Temple and Lehmann bounds for an ion with a frozen exponential core in the s wave

In the continuum in three dimensions, H = −½∇² + V(r) in atomic units, with V(r) = −6/r − 2(1/r + 3)e^(−6r). Bound the lowest level E with ℓ = 0, using N-term polynomials in r times r e^(−8r) or in r² times r e^(−17.5r²) as reduced radial functions. Errors are relative to the binding energy.

Bounds are rounded outwards (lower ones down, upper ones up), and Temple's parameter ρ is rounded down. Errors and the gap come from the printed numbers.

Temple's bound, E ≥ ⟨H⟩ − σ²/(ρ − ⟨H⟩) with σ² = ⟨H²⟩ − ⟨H⟩², follows from (H − E)(H − ρ) ≥ 0. It needs a ρ above ⟨H⟩ and no higher than the rest of this sector's spectrum. Interval arithmetic shows V ≥ −8/r. That Coulomb potential, a constant plus ½[−b/r] with b = 16, adds ½[−b²/(2n + 2)²] to that constant for n nodes. It therefore has its second level at ½[−(16/4)²] ≈ −8.00, so take ρ = −8. For reference, node counting gives −26.7824819 < E < −26.7824818. The tables give the N-term Ritz upper bound, that state's variance and Temple bound, and Lehmann's lower bound. Brackets give errors from the middle of the node count's interval.

For u = r e^(−8r), Hu/u = 2/r − 32 − 2e^(−6r)/r − 6e^(−6r). ⟨1/r⟩ = 8, ⟨e^(−6r)/r⟩ = 512/121 ≈ 4.231405 and ⟨e^(−6r)⟩ = 512/1331 ≈ 0.3846732, so ⟨H⟩ ≈ −26.77085. The square is 4/r² − 128/r + 1024 − 8e^(−6r)/r² + 104e^(−6r)/r + 384e^(−6r) + 4e^(−12r)/r² + 24e^(−12r)/r + 36e^(−12r), so ⟨H²⟩ ≈ 512.00000 − 1024.00000 + 1024.00000 − 744.72727 + 440.06612 + 147.71450 + 292.57143 + 62.69388 + 6.71720 ≈ 717.0359 and σ² ≈ 0.3575. Temple subtracts 0.3575/18.77 ≈ 0.01905.
With u normalized and ru added, the matrices of 1, H and H² are S ≈ [[1, 0.1875], [0.1875, 0.046875]], H ≈ [[−26.7708, −5.08408], [−5.08408, −0.787135]] and G ≈ [[717.036, 135.348], [135.348, 71.5657]]. From the unrounded entries, Ritz's equation is λ² + 11.561721λ − 407.51678 ≈ 0. Lehmann's bound, the best Temple bound in the span, is the root below ρ of det(G − ρH − λ(H − ρS)), here λ² − 147.51944λ − 4669.3764 ≈ 0.
N | Ritz | its σ² | its Temple bound | Lehmann
1 | −26.7708 (0.044%) | 0.357 | −26.7899 (0.028%) | −26.7899 (0.028%)
2 | −26.7793 (0.012%) | 0.788 | −26.822 (0.15%) | −26.7882 (0.021%)
3 | −26.7824776 (0.000016%) | 0.00118 | −26.782541 (0.00022%) | −26.782527 (0.00017%)
4 | −26.7824801 (6.5×10⁻⁶%) | 0.00326 | −26.78266 (0.00067%) | −26.782515 (0.00012%)
At N = 4, the Ritz state's innermost 1% of probability carries 90% of σ², and its outermost 1% carries under 1%. The node count's ρ = −5.4 would take Lehmann's bound to −26.782505 (0.000086%).

For u = r e^(−17.5r²), Hu/u = −6/r + 52.5 − 612.5r² − 2e^(−6r)/r − 6e^(−6r). ⟨1/r⟩ = 2√35/√π ≈ 6.67558, ⟨r²⟩ = 3/70 ≈ 0.0428571, ⟨e^(−6r)/r⟩ ≈ 3.00315 and ⟨e^(−6r)⟩ ≈ 0.354659, so ⟨H⟩ ≈ −21.9377. The square is 36/r² − 630/r + 2756.25 + 7350r − 64312.5r² + 375156.25r⁴ + 24e^(−6r)/r² − 138e^(−6r)/r − 630e^(−6r) + 2450r e^(−6r) + 7350r²e^(−6r) + 4e^(−12r)/r² + 24e^(−12r)/r + 36e^(−12r), so ⟨H²⟩ ≈ 2520.00 − 4205.62 + 2756.25 + 1401.87 − 2756.25 + 1148.44 + 1028.28 − 414.43 − 223.44 + 135.74 + 76.81 + 118.65 + 38.18 + 5.44 ≈ 1629.92 and σ² ≈ 1148.7. Temple subtracts 1148.7/13.938 ≈ 82.41.
Adding r²u gives S ≈ [[1, 0.0428571], [0.0428571, 0.00306122]], H ≈ [[−21.9377, −0.942899], [−0.942899, −0.0143166]] and G ≈ [[1629.92, 36.9368], [36.9368, 3.00598]]. From the unrounded entries, Ritz's equation is λ² + 0.533327λ − 469.570 ≈ 0. Lehmann's is λ² + 19.4697λ − 6658.24 ≈ 0.
N | Ritz | its σ² | its Temple bound | Lehmann
1 | −21.937 (18%) | 1149 | −104.4 (290%) | −104.4 (290%)
2 | −21.937 (18%) | 1145.3 | −104.2 (289%) | −92.0 (244%)
3 | −24.63 (8.0%) | 1096 | −90.6 (238%) | −68.3 (155%)
4 | −24.75 (7.6%) | 1146 | −93.2 (248%) | −65.8 (146%)
6 | −25.54 (4.6%) | 1148 | −91.0 (240%) | −57.5 (115%)
8 | −25.904 (3.3%) | 1135 | −89.3 (233%) | −53.2 (99%)
At N = 8 (2.3 s), the Ritz state's innermost 1% of probability carries 82% of σ², and its outermost 1% carries 1%.

With ρ = −8, the tables give at best −26.782515 ≤ E ≤ −26.7824801, a gap of 0.00013%.